Two-electron density-matrix bounds for nitrosoacetylene (HCCNO), (6e, 5o)

The model geometry is planar Cs, with these bond lengths in Å: C1–C2 1.22; C2–N 1.30; N–O 1.21; C1–H 1.05. Angles: C2–C1–H 180°, N–C2–C1 164°, O–N–C2 128°. Dihedral: O–N–C2–C1 180°. H is the Coulomb Hamiltonian of 6 electrons in the 5 natural orbitals of a ¹A′ CASSCF/cc-pVDZ solution, with 11 inner orbitals (11 a′) kept full. This finite model is defined by its integrals in double precision, and its lower bounds say nothing about the continuum.

Orbitals (Cs labels; main atomic weights):
1 (a′): mixed; O 2s 30%, N 2s 28%, O 2p 20%
2 (a″): π(C1–C2, C2–N); C2 2p 46%, C1 2p 27%
3 (a″): π(N–O); O 2p 52%, N 2p 24%
4 (a″): π*(N–O); O 2p 38%, N 2p 37%
5 (a″): π*(C1–C2, C2–N); C2 2p 44%, C1 2p 35%

The determinant Φ with occupations |22200⟩ lies at −205.4411 hartree. E is H's lowest singlet eigenvalue, in millihartree (mEh) from there, and −E will be called the correlation energy. How closely does each positivity condition bound E, and what does it forbid?

Energy bounds are rounded outwards (lower ones down, upper ones up). The gaps and percentages that follow come from the printed numbers, and are rounded down where marked ≥.

⟨H⟩ is linear in the one- and two-electron density matrices (the moments), so its minimum under conditions that every state obeys is a lower bound, here certified in interval arithmetic. The minimizing moments are called the optimum. With annihilators a, occupations n = a†a and their total N, ⟨B†B⟩ ≥ 0 for any linear combination B of monomials aa (D), a†a† (Q) or a†a (G). For aaa (T1) or a†aa (T2), the three-electron terms cancel in ⟨B†B + BB†⟩ ≥ 0. The moments are spin-invariant, and obey the sum rules ⟨X(N − 6)⟩ = ⟨XS_z⟩ = 0 for X = 1 or a†a. So the 6 electrons form 6 singlet and 9 triplet pairs, and the 4 holes 3 and 3. The 118 distinct moments fill blocks of these sizes.
operators | A′ | A″
D, Q, spin 0 | 11 | 4
D, Q, spin 1 | 6 | 4
G, spin 0 | 17 | 8
G, spin 1 | 17 | 8
T1, spin 1/2 | 16 | 24
T1, spin 3/2 | 6 | 4
T2, spin 1/2 | 49 | 76
T2, spin 3/2 | 22 | 28

H couples Φ by V = 150 mEh to a function with occupations |22020⟩ that lies Δ = 591 above it, so those two alone reach about Δ/2 − √(V² + Δ²/4) = −36. Full CI (30 ¹A′ functions) gives a state Ψ with the leading weights |22200⟩ 0.901, |22020⟩ 0.054, |21111⟩ 0.021, |20202⟩ 0.0078, |20220⟩ 0.0042, |20211⟩ 0.0024 and occupations 1.995, 1.944, 1.860, 0.150, 0.051. Ψ proves E ≤ −78.2530 and is numerically exact, so a lower bound's gap to that is its own slack. Among cheaper upper bounds, CISD (18 functions) gives −75.6 and CISDT (26 functions) gives −75.8.

In the ladder, Pauli caps each spin orbital at one electron. An eigenvalue is the least value of a condition's mean square over B with coefficients of norm 1, and the last column has those below −10⁻⁵ of the next two conditions, at each optimum.
conditions | E ≥ | gap | gap over −E | seconds | eigenvalues
D | −1485 | 1406.747 | 1798% | 0.02 | Q −2.0, G −6.0
D+Pauli | −1134 | 1055.747 | 1349% | 0.02 | Q −1.0, G −3.5
DQ | −107.3 | 29.047 | 37% | 0.03 | G −0.17, T1 −0.11
DG | −86.72 | 8.467 | 11% | 0.04 | Q −0.053, T1 −0.044
DQG | −80.77 | 2.517 | 3.2% | 0.05 | T1 −0.0067, T2 −0.011
DQG+T1 | −78.4068 | 0.1538 | 0.20% | 0.07 | T2 −0.00044
DQG+T2 | −78.2534 | 0.0004 | 0.00051% | 0.2 | –
DQG+T1+T2 | −78.2534 | 0.0004 | 0.00051% | 0.2 | –

D alone lets orbital 1 [mixed] hold 3.00 electrons, and Pauli closes 25% of the D gap.

The D+Pauli optimum violates Q, for example on orbital 1 [mixed]. For B = a†₁↑a†₁↓, B†B = (1−n₁↑)(1−n₁↓) = 1 − n₁↑ − n₁↓ + n₁↑n₁↓ has the mean 0.002 in Ψ, but −0.975 in that optimum. In all, Q closes 97% of the D+Pauli gap. Imposing this inequality alone gives E ≥ −1025, or 11% of the gain from Q.

The DQ optimum violates G, for example on orbitals 2 [π(C1–C2, C2–N)], 3 [π(N–O)], 4 [π*(N–O)] and 5 [π*(C1–C2, C2–N)]. Take B₁ = a†₄↑a₃↑, B₂ = a†₃↓a₄↓ and B₃ = a†₂↑a₅↑.
rounded mean of | Ψ | DQ
B₁†B₁ = n₃↑(1−n₄↑) = n₃↑ − n₃↑n₄↑ | 0.915 | 0.933
B₂†B₂ = (1−n₃↓)n₄↓ = n₄↓ − n₃↓n₄↓ | 0.060 | 0.062
B₃†B₃ = (1−n₂↑)n₅↑ = n₅↑ − n₂↑n₅↑ | 0.015 | 0.045
B₁†B₂ = a†₃↑a₄↑a†₃↓a₄↓ = a†₃↑a†₃↓a₄↓a₄↑ | −0.224 | −0.238
B₁†B₃ = a†₃↑a₄↑a†₂↑a₅↑ = −a†₂↑a†₃↑a₅↑a₄↑ | 0.029 | 0.199
B₂†B₃ = a†₄↓a₃↓a†₂↑a₅↑ = −a†₂↑a†₄↓a₅↑a₃↓ | −0.009 | −0.001
For B = B₁ + 2B₂ − 2B₃, the last column gives ⟨B†B⟩ = 0.933 + 4×0.062 + 4×0.045 − 4×0.238 − 4×0.199 + 8×0.001 = −0.379, against 0.275 in Ψ. In all, G closes 91% of the DQ gap. Imposing this 3×3 block alone gives E ≥ −101.5, or 22% of the gain from G. All of G on these 4 orbitals gives E ≥ −81.46, or 97% of that gain.

The DG optimum violates Q, for example on orbitals 1 [mixed], 3 [π(N–O)] and 4 [π*(N–O)]. Take B₁ = a†₄↑a†₄↓, B₂ = a†₃↑a†₃↓ and B₃ = a†₁↑a†₁↓.
rounded mean of | Ψ | DG
B₁†B₁ = (1−n₄↑)(1−n₄↓) = 1 − n₄↑ − n₄↓ + n₄↑n₄↓ | 0.912 | 0.907
B₂†B₂ = (1−n₃↑)(1−n₃↓) = 1 − n₃↑ − n₃↓ + n₃↑n₃↓ | 0.058 | 0.056
B₃†B₃ = (1−n₁↑)(1−n₁↓) = 1 − n₁↑ − n₁↓ + n₁↑n₁↓ | 0.002 | −0.004
B₁†B₂ = a₄↓a₄↑a†₃↑a†₃↓ = a†₃↑a†₃↓a₄↓a₄↑ | −0.224 | −0.237
B₁†B₃ = a₄↓a₄↑a†₁↑a†₁↓ = a†₁↑a†₁↓a₄↓a₄↑ | −0.038 | −0.072
B₂†B₃ = a₃↓a₃↑a†₁↑a†₁↓ = a†₁↑a†₁↓a₃↓a₃↑ | 0.010 | −0.007
The last column's −0.004 for B₃ is already impossible, and the cross terms make it worse. For B = B₁ + 2B₂ + 2B₃, ⟨B†B⟩ = 0.907 + 4×0.056 − 4×0.004 − 4×0.237 − 4×0.072 − 8×0.007 = −0.177, against 0.184 in Ψ. In all, Q closes 70% of the DG gap. Imposing this 3×3 block alone gives E ≥ −85.41, or 22% of the gain from Q. All of Q on these 3 orbitals gives E ≥ −85.16, or 26% of that gain.

The DQG optimum violates T1, for example on orbitals 2 [π(C1–C2, C2–N)], 4 [π*(N–O)] and 5 [π*(C1–C2, C2–N)]. Take B₁ = a₅↓a₄↑a₂↑ and B₂ = a₅↑a₄↑a₂↓ (braces are anticommutators).
rounded mean of | Ψ | DQG
{B₁†, B₁} = n₂↑n₄↑n₅↓ + (1−n₂↑)(1−n₄↑)(1−n₅↓) = 1 − n₂↑ − n₄↑ − n₅↓ + n₂↑n₄↑ + n₂↑n₅↓ + n₄↑n₅↓ | 0.0079 | 0.0037
{B₂†, B₂} = n₂↓n₄↑n₅↑ + (1−n₂↓)(1−n₄↑)(1−n₅↑) | 0.0018 | 0.0010
{B₁†, B₂} = [n₄↑ + (1−n₄↑)]a†₂↑a†₅↓a₅↑a₂↓ = a†₂↑a†₅↓a₅↑a₂↓ | 0.0032 | 0.0043
In the last column the cross term's size exceeds the Cauchy–Schwarz limit √(0.0037×0.0010) = 0.0019. For B = B₁ − B₂, ⟨B†B + BB†⟩ = 0.0037 + 0.0010 − 2×0.0043 = −0.0039, against 0.0033 in Ψ. In all, T1 closes 94% of the DQG gap. Imposing this 2×2 block alone gives E ≥ −80.52, or 11% of the gain from T1. All of T1 on these 3 orbitals gives E ≥ −80.30, or 20% of that gain.

The DQG optimum violates T2, for example on orbitals 2 [π(C1–C2, C2–N)], 4 [π*(N–O)] and 5 [π*(C1–C2, C2–N)]. Take B₁ = a†₂↓a₄↑a₂↑ and B₂ = a†₅↓a₅↑a₄↑.
rounded mean of | Ψ | DQG
{B₁†, B₁} = n₂↑(1−n₂↓)n₄↑ + (1−n₂↑)n₂↓(1−n₄↑) = n₂↓ − n₂↑n₂↓ + n₂↑n₄↑ − n₂↓n₄↑ | 0.0072 | 0.0027
{B₂†, B₂} = n₄↑n₅↑(1−n₅↓) + (1−n₄↑)(1−n₅↑)n₅↓ | 0.0017 | 0.0011
{B₁†, B₂} = −[n₄↑ + (1−n₄↑)]a†₂↑a†₅↓a₅↑a₂↓ = −a†₂↑a†₅↓a₅↑a₂↓ | −0.0032 | −0.0043
In the last column the cross term's size exceeds the Cauchy–Schwarz limit √(0.0027×0.0011) = 0.0017. For B = B₁ + B₂, ⟨B†B + BB†⟩ = 0.0027 + 0.0011 − 2×0.0043 = −0.0048, against 0.0025 in Ψ. In all, T2 closes 99.98% of the DQG gap. Imposing this 2×2 block alone gives E ≥ −80.36, or 16% of the gain from T2. All of T2 on these 3 orbitals gives E ≥ −79.625, or 45% of that gain.

The DQG+T1 optimum violates T2, for example on orbitals 1 [mixed] and 4 [π*(N–O)]. For B = a†₁↓a₄↑a₁↑, {B†, B} = n₁↑(1−n₁↓)n₄↑ + (1−n₁↑)n₁↓(1−n₄↑) = n₁↓ − n₁↑n₁↓ + n₁↑n₄↑ − n₁↓n₄↑ has the rounded mean 0.00000 in Ψ, but −0.00002 in that optimum. In all, T2 closes 99.7% of the DQG+T1 gap. Imposing this inequality alone gives E ≥ −78.4052, or 1.0% of the gain from T2. All of T2 on these 2 orbitals gives E ≥ −78.4052, or 1.0% of that gain.

The optima's moments, here and above, are uncertified. In this selection, n with no arrow counts both spins, and S is an orbital's spin.
rounded mean of | Ψ | DQG+T1+T2 | DQG+T1 | DQG | DQ
n₁ | 1.995 | 1.995 | 1.995 | 1.995 | 1.994
n₂ | 1.944 | 1.944 | 1.944 | 1.942 | 1.908
n₃ | 1.860 | 1.860 | 1.859 | 1.858 | 1.874
n₄ | 0.150 | 0.150 | 0.150 | 0.150 | 0.132
n₅ | 0.051 | 0.051 | 0.051 | 0.056 | 0.092
a†₄↑a†₄↓a₃↓a₃↑ | −0.224 | −0.224 | −0.224 | −0.228 | −0.238
a†₅↑a†₅↓a₂↓a₂↑ | −0.092 | −0.092 | −0.092 | −0.110 | −0.200
a†₄↑a†₄↓a₂↓a₂↑ | −0.063 | −0.063 | −0.063 | −0.076 | −0.079
S₄·S₅ | −0.017 | −0.017 | −0.016 | −0.012 | 0.007
S₂·S₃ | −0.016 | −0.016 | −0.016 | −0.011 | 0.008

So −78.2534 ≤ E ≤ −78.2530. CISD provably holds at least 75.6/80.77 ≥ 93.5% of the correlation energy by DQG, and 75.6/78.2534 ≥ 96.6% by DQG+T1+T2.